H in a magnetic field of 2.5 and in a tube of radius 1, odd in z: a lower bound from the local energy, built term by term

An electron moves at distance r from a charge 1 fixed at the origin, and at distance ρ from the z axis. A magnetic field of strength 2.5 is parallel to z. In the symmetric gauge, and with spin left out, it adds 2.5²/8 times the squared distance from the axis. A hard wall confines it to ρ ≤ 1. E is the lowest level with angular momentum 0 about the z axis that is odd in z. In atomic units
  H = −∇²/2 + V, with V = 25ρ²/32 − 1/r.
A large variational calculation gives E ≈ 2.68393 (computed). The task is to prove a lower bound without a basis set.

The configurations are 0 ≤ ρ ≤ r with ρ ≤ 1. The lowest state is unique and has no nodes beyond those that its symmetry forces, so it is χ times a function of r and ρ, where χ = z. As ∇²χ = 0, ∇²(χf) = χΔf, where Δf = ∇²f + 2∇χ·∇f/χ. Then
  |∇r|² = 1, |∇ρ|² = 1, ∇r·∇ρ = ρ/r, Δr = 4/r, Δρ = 1/ρ.

The local energy of φ = χ exp(−S) is
  W = Hφ/φ = V + ΔS/2 − |∇S|²/2.
For any state ψ of this form, integration by parts gives ⟨ψ|H − W|ψ⟩ = ∫|∇ψ − ψ∇φ/φ|²/2 ≥ 0, so E ≥ inf W (Barta's inequality). Here S must be finite inside the region. It may have cusps, but no kink across a surface, which would add a delta function to W. W is concave in the coefficients of S, so optimizing them is a convex problem with one constraint for each configuration, and only a few constraints are active. Adding a multiple of f to S changes W at the rate Δf/2 − ∇S·∇f. It can raise the best bound by at most its coefficient times the sum of these rates, weighted by the active constraints' Lagrange multipliers. Limits are for ε → 0⁺. Where W diverges, the constraint is that its leading coefficient is not negative, and the rates are those of that coefficient. The rates use the printed coefficients. Multipliers and optimized values are only computed. The multipliers add up to 1, apart from those where W diverges, and negligible ones are left out. “Proved” means that W ≥ the bound, with its denominators cleared, was verified rigorously for all configurations by Bernstein subdivision. Proved bounds are rounded down, and the gaps and their percentages come from the bounds and E as printed.

Start with S = αr + β ln(1 − ρ²), for which
  W = (2α − 1)/r − α²/2 + 25ρ²/32 − 2β/(1 − ρ²) + 2αβρ²/(r(1 − ρ²)) − 2(β² + β)ρ²/(1 − ρ²)².
With β = −1 and α = 0.51, E ≥ 1.86 is proved, which leaves a gap of 0.82 to the computed E.
At the optimum, the active constraints are:
  (1) r = 1/ε, ρ = 0 (far away, along the axis): W → −α²/2 − 2β, multiplier 0.93
  (2) r = 0.26, ρ = 0.26 (perpendicular to the axis): multiplier 0.07
  (3) r = 1, ρ = 1 − ε (at the wall, perpendicular to the axis): ε²W → −β²/2 − β/2, multiplier 4
Constraint (2) lies on r = ρ, where
  W = (2α − 1)/ρ + 25ρ²/32 − 2β/(1 − ρ²) − 2βρ²/(1 − ρ²)² − (α − 2βρ/(1 − ρ²))²/2.

Each new term comes from a scan of simple ones, with constants sized from the variational wave function. Every candidate in turn is added, with all the coefficients roughly optimized, and one is picked by how much of the gap it closes, with a penalty for a long Δf. The other candidates shown are sampled afterwards, favouring those that gain, but leaving out any that beat it or nearly tie. Pairs of the candidates shown are tried too, though some may be skipped. A pair is kept only if it looks clearly better than those tried that include the term picked and have no tiny coefficient. The search also tries dropping a term that it added earlier, or changing any constant in it. These tries are reported only when they are adopted.

Round 1. About 60 candidates are tried for a term γf, including these:
  f = ρ²/r, Δf = 4/r − 6ρ²/r³.
  f = r²ρ²/(2 + r²), Δf = 4r²/(2 + r²) + 18ρ²/(2 + r²) − 26r²ρ²/(2 + r²)² + 8r⁴ρ²/(2 + r²)³.
  f = rρ²/(2 + r), Δf = 4r/(2 + r) + 8ρ²/(r(2 + r)) − 10ρ²/(2 + r)² + 2rρ²/(2 + r)³.
  f = ρ³/r², Δf = 9ρ/r² − 14ρ³/r⁴.
  f = ρ²/(0.5 + ρ²), Δf = −8(2ρ² − 1)/(1 + 2ρ²)³.
  f = ρ⁴/(0.5 + r), Δf = 16ρ²/(0.5 + r) − 12ρ⁴/(r(0.5 + r)²) + 2ρ⁴/(0.5 + r)³.
With all the coefficients optimized again:
  f | rates at (1), (2), (3) | weighted sum | best γ | bound
  ρ²/r | 0, −4.9, 0 | −0.34 | no gain (meaning under about 1% of what is left to gain)
  r²ρ²/(2 + r²) | 2, 0.31, 0 | 1.9 | 0.59 | 2.53
  rρ²/(2 + r) | 2, 0.53, 0 | 1.9 | 0.67 | 2.45
  ρ³/r² | 0, −11, 0 | −0.77 | no gain
  ρ²/(0.5 + ρ²) | 4, 1.5, 0 | 3.8 | 0.15 | 2.23
  ρ⁴/(0.5 + r) | 0, 0.45, 0 | 0.032 | no gain
Keep r²ρ²/(2 + r²), so that S = αr + β ln(1 − ρ²) + γr²ρ²/(2 + r²).
With γ = 0.59, β = −0.91 and α = 0.84, E ≥ 2.527 is proved, which leaves a gap of 0.16.
At the optimum, the active constraints are:
  (1) r = 1.24, ρ = 0 (along the axis): W = −α²/2 + 50α/31 − 2β + 1922γ/2211 − 25/31, multiplier 0.73
  (2) r = 3.69, ρ = 0.69 (at 11° to the axis): multiplier 0.17
  (3) r = 0.83, ρ = 0.83 (perpendicular to the axis): multiplier 0.1
Constraint (1) lies on ρ = 0, where
  W = (2α − 1)/r − α²/2 − 2β + 2γr²/(2 + r²).

Round 2. About 60 candidates are tried for a term δf, including these:
  f = ρ²/(5 + r)², Δf = 4/(5 + r)² − 16ρ²/(r(5 + r)³) + 6ρ²/(5 + r)⁴.
  f = rρ², Δf = 4r + 8ρ²/r. It makes εW → 2δ at r = 1/ε, ρ = 0, so δ ≥ 0.
  f = ρ⁴/r, Δf = 16ρ²/r − 10ρ⁴/r³.
  f = ρ⁴/(r³(5 + r)), Δf = 16ρ²/(r³(5 + r)) − 24ρ⁴/(r⁵(5 + r)) − 6ρ⁴/(r⁴(5 + r)²) + 2ρ⁴/(r³(5 + r)³).
  f = ρ³/r².
With all the coefficients optimized again:
  f | rates at (1), (2), (3) | weighted sum | best δ | bound
  ρ²/(5 + r)² | 0.051, −0.032, −0.23 | 0.0088 | 1.6 | 2.539
  rρ² | 2.5, −9.4, −7.7 | −0.54 | no gain
  ρ⁴/r | 0, −0.13, −10 | −1.0 | −0.10 | 2.614
  ρ⁴/(r³(5 + r)) | 0, −0.00092, −1.8 | −0.18 | −1.1 | 2.598
  ρ³/r² | 0, −0.11, −9.1 | −0.93 | −0.11 | 2.574
Keep ρ⁴/r, so that S = αr + β ln(1 − ρ²) + γr²ρ²/(2 + r²) + δρ⁴/r.
With δ = −0.1, γ = 0.51, β = −0.993 and α = 0.829, E ≥ 2.613 is proved, which leaves a gap of 0.071.
At the optimum, the active constraints are:
  (1) r = 1.48, ρ = 0.35 (at 14° to the axis): multiplier 0.9
  (2) r = 4.54, ρ = 0.79 (at 10° to the axis): multiplier 0.09
  (3) r = 0.92, ρ = 0.92 (perpendicular to the axis): multiplier 0.01

Round 3. About 60 candidates are tried for a term ηf, including these:
  f = ρ²/(0.5 + r)², Δf = 4/(0.5 + r)² − 16ρ²/(r(0.5 + r)³) + 6ρ²/(0.5 + r)⁴.
  f = ln(5 + r²), Δf = 10/(5 + r²) − 4r²/(5 + r²)².
  f = r²ρ²/(20 + r²), Δf = 4r²/(20 + r²) + 18ρ²/(20 + r²) − 26r²ρ²/(20 + r²)² + 8r⁴ρ²/(20 + r²)³.
  f = rρ²/(0.5 + r), Δf = 4r/(0.5 + r) + 8ρ²/(r(0.5 + r)) − 10ρ²/(0.5 + r)² + 2rρ²/(0.5 + r)³.
  f = ln(2 + r²), Δf = 10/(2 + r²) − 4r²/(2 + r²)².
  f = ρ⁴/r², Δf = 16ρ²/r² − 18ρ⁴/r⁴.
  f = r²ρ²/(5 + r²), Δf = 4r²/(5 + r²) + 18ρ²/(5 + r²) − 26r²ρ²/(5 + r²)² + 8r⁴ρ²/(5 + r²)³.
With all the coefficients optimized again:
  f | rates at (1), (2), (3) | weighted sum | best η | bound
  ρ²/(0.5 + r)² | 0.27, −0.22, −5.1 | 0.17 | 0.12 | 2.625
  ln(5 + r²) | 0.17, −0.47, −3.3 | 0.078 | 0.63 | 2.631
  r²ρ²/(20 + r²) | 0.14, −3.1, −1.5 | −0.17 | −0.068 | 2.620
  rρ²/(0.5 + r) | 0.90, −5.3, −16 | 0.17 | 0.10 | 2.622
  ln(2 + r²) | 0.18, −0.54, −6.8 | 0.045 | 0.30 | 2.619
  ρ⁴/r² | 0.34, −0.23, −25 | 0.035 | no gain
  r²ρ²/(5 + r²) | 0.41, −4.8, −5.1 | −0.11 | −0.15 | 2.622
Keep ln(5 + r²), so that S = αr + β ln(1 − ρ²) + γr²ρ²/(2 + r²) + δρ⁴/r + η ln(5 + r²).
With η = 0.6, δ = −0.09, γ = 0.49, β = −0.9989 and α = 0.567, E ≥ 2.63 is proved, which leaves a gap of 0.054.
At the optimum, the active constraints are:
  (1) r = 2.47, ρ = 0.54 (at 13° to the axis): multiplier 0.656
  (2) r = 1.03, ρ = 0 (along the axis): multiplier 0.34
  (3) r = 0.961, ρ = 0.961 (perpendicular to the axis): multiplier 0.004

Round 4. About 55 candidates are tried for a term ζf, including these:
  f = ρ²/(2 + r), Δf = 4/(2 + r) − 8ρ²/(r(2 + r)²) + 2ρ²/(2 + r)³.
  f = ρ², Δf = 4.
  f = ln(2 + r²).
One more from the sample is left out, because its weighted sum of rates is unreliable.
With all the coefficients optimized again:
  f | rates at (1), (2), (3) | weighted sum | best ζ | bound
  ρ²/(2 + r) | −0.058, 0.66, −14 | 0.13 | 0.21 | 2.650
  ρ² | −0.25, 2, −48 | 0.32 | 0.092 | 2.651
  ln(2 + r²) | −0.344, 0.888, −15.7 | 0.013 | 0.092 | 2.632
Keep ρ², so that S = αr + β ln(1 − ρ²) + γr²ρ²/(2 + r²) + δρ⁴/r + η ln(5 + r²) + ζρ².
With ζ = 0.09, η = 0.5, δ = −0.08, γ = 0.39, β = −0.9932 and α = 0.544, E ≥ 2.649 is proved, which leaves a gap of 0.035.
At the optimum, the active constraints are:
  (1) r = 1.95, ρ = 0.51 (at 15° to the axis): multiplier 0.79
  (2) r = 0.91, ρ = 0.18 (at 11° to the axis): multiplier 0.14
  (3) r = 0.47, ρ = 0.35 (at 48° to the axis): multiplier 0.05
  (4) r = 0.92, ρ = 0.92 (perpendicular to the axis): multiplier 0.02

Round 5. Try other constants in the term ln(5 + r²), written as ln(k + r²):
  k = 1: 2.629
  k = 2: 2.630
  k = 10: 2.657
  k = 30: 2.649
Keep k = 10, so that S = αr + β ln(1 − ρ²) + γr²ρ²/(2 + r²) + δρ⁴/r + η ln(10 + r²) + ζρ².
With ζ = 0.11, η = 0.7, δ = −0.09, γ = 0.36, β = −0.995 and α = 0.585, E ≥ 2.655 is proved, which leaves a gap of 0.029.
At the optimum, the active constraints are:
  (1) r = 2.44, ρ = 0.51 (at 12° to the axis): multiplier 0.65
  (2) r = 0.84, ρ = 0.35 (at 25° to the axis): multiplier 0.33
  (3) r = 0.91, ρ = 0.91 (perpendicular to the axis): multiplier 0.02

Round 6. About 50 candidates are tried for a term κf, including these:
  f = ρ⁴/(0.5 + r)², Δf = 16ρ²/(0.5 + r)² − 24ρ⁴/(r(0.5 + r)³) + 6ρ⁴/(0.5 + r)⁴.
  f = ρ³/(5 + r)², Δf = 9ρ/(5 + r)² − 20ρ³/(r(5 + r)³) + 6ρ³/(5 + r)⁴.
  f = ρ³/(2 + r)², Δf = 9ρ/(2 + r)² − 20ρ³/(r(2 + r)³) + 6ρ³/(2 + r)⁴.
  f = ρ²/(0.5 + r), Δf = 4/(0.5 + r) − 8ρ²/(r(0.5 + r)²) + 2ρ²/(0.5 + r)³.
  f = ln(2 + r² − ρ²), Δf = 6/(2 + r² − ρ²) − 4r²/(2 + r² − ρ²)² + 4ρ²/(2 + r² − ρ²)².
  f = ρ⁴/r².
  f = ρ²/r.
With all the coefficients optimized again:
  f | rates at (1), (2), (3) | weighted sum | best κ | bound
  ρ⁴/(0.5 + r)² | 0.119, 0.368, −11.2 | −0.025 | −0.24 | 2.6634
  ρ³/(5 + r)² | 0.014, 0.031, −0.66 | 0.0061 | 0.81 | 2.6599
  ρ³/(2 + r)² | 0.039, 0.12, −2.5 | 0.015 | 0.15 | 2.6585
  ρ²/(0.5 + r) | 0.0142, 0.658, −10.2 | 0.022 | no gain
  ln(2 + r² − ρ²) | −0.30, 0.60, 1.5 | 0.033 | 0.046 | 2.6579
  ρ⁴/r² | 0.17, 0.88, −22 | −0.039 | −0.070 | 2.6598
  ρ²/r | 0.019, 0.94, −13 | 0.063 | 0.0070 | 2.6572
Keep ρ⁴/(0.5 + r)², so that S = αr + β ln(1 − ρ²) + γr²ρ²/(2 + r²) + δρ⁴/r + η ln(10 + r²) + ζρ² + κρ⁴/(0.5 + r)².
With κ = −0.24, ζ = 0.11, η = 0.65, δ = 0.01, γ = 0.357, β = −0.994 and α = 0.6088, E ≥ 2.662 is proved, which leaves a gap of 0.022.

In all, S = 0.6088r − 0.994 ln(1 − ρ²) + 0.357r²ρ²/(2 + r²) + 0.01ρ⁴/r + 0.65 ln(10 + r²) + 0.11ρ² − 0.24ρ⁴/(0.5 + r)²
gives E ≥ 2.662. The gap is 2.7% of the first one. Optimized, all the terms give 2.663, and leaving out one that was added earlier would give:
  without r²ρ²/(2 + r²): 2.485
  without ρ⁴/r: 2.663
  without ln(10 + r²): 2.632
  without ρ²: 2.631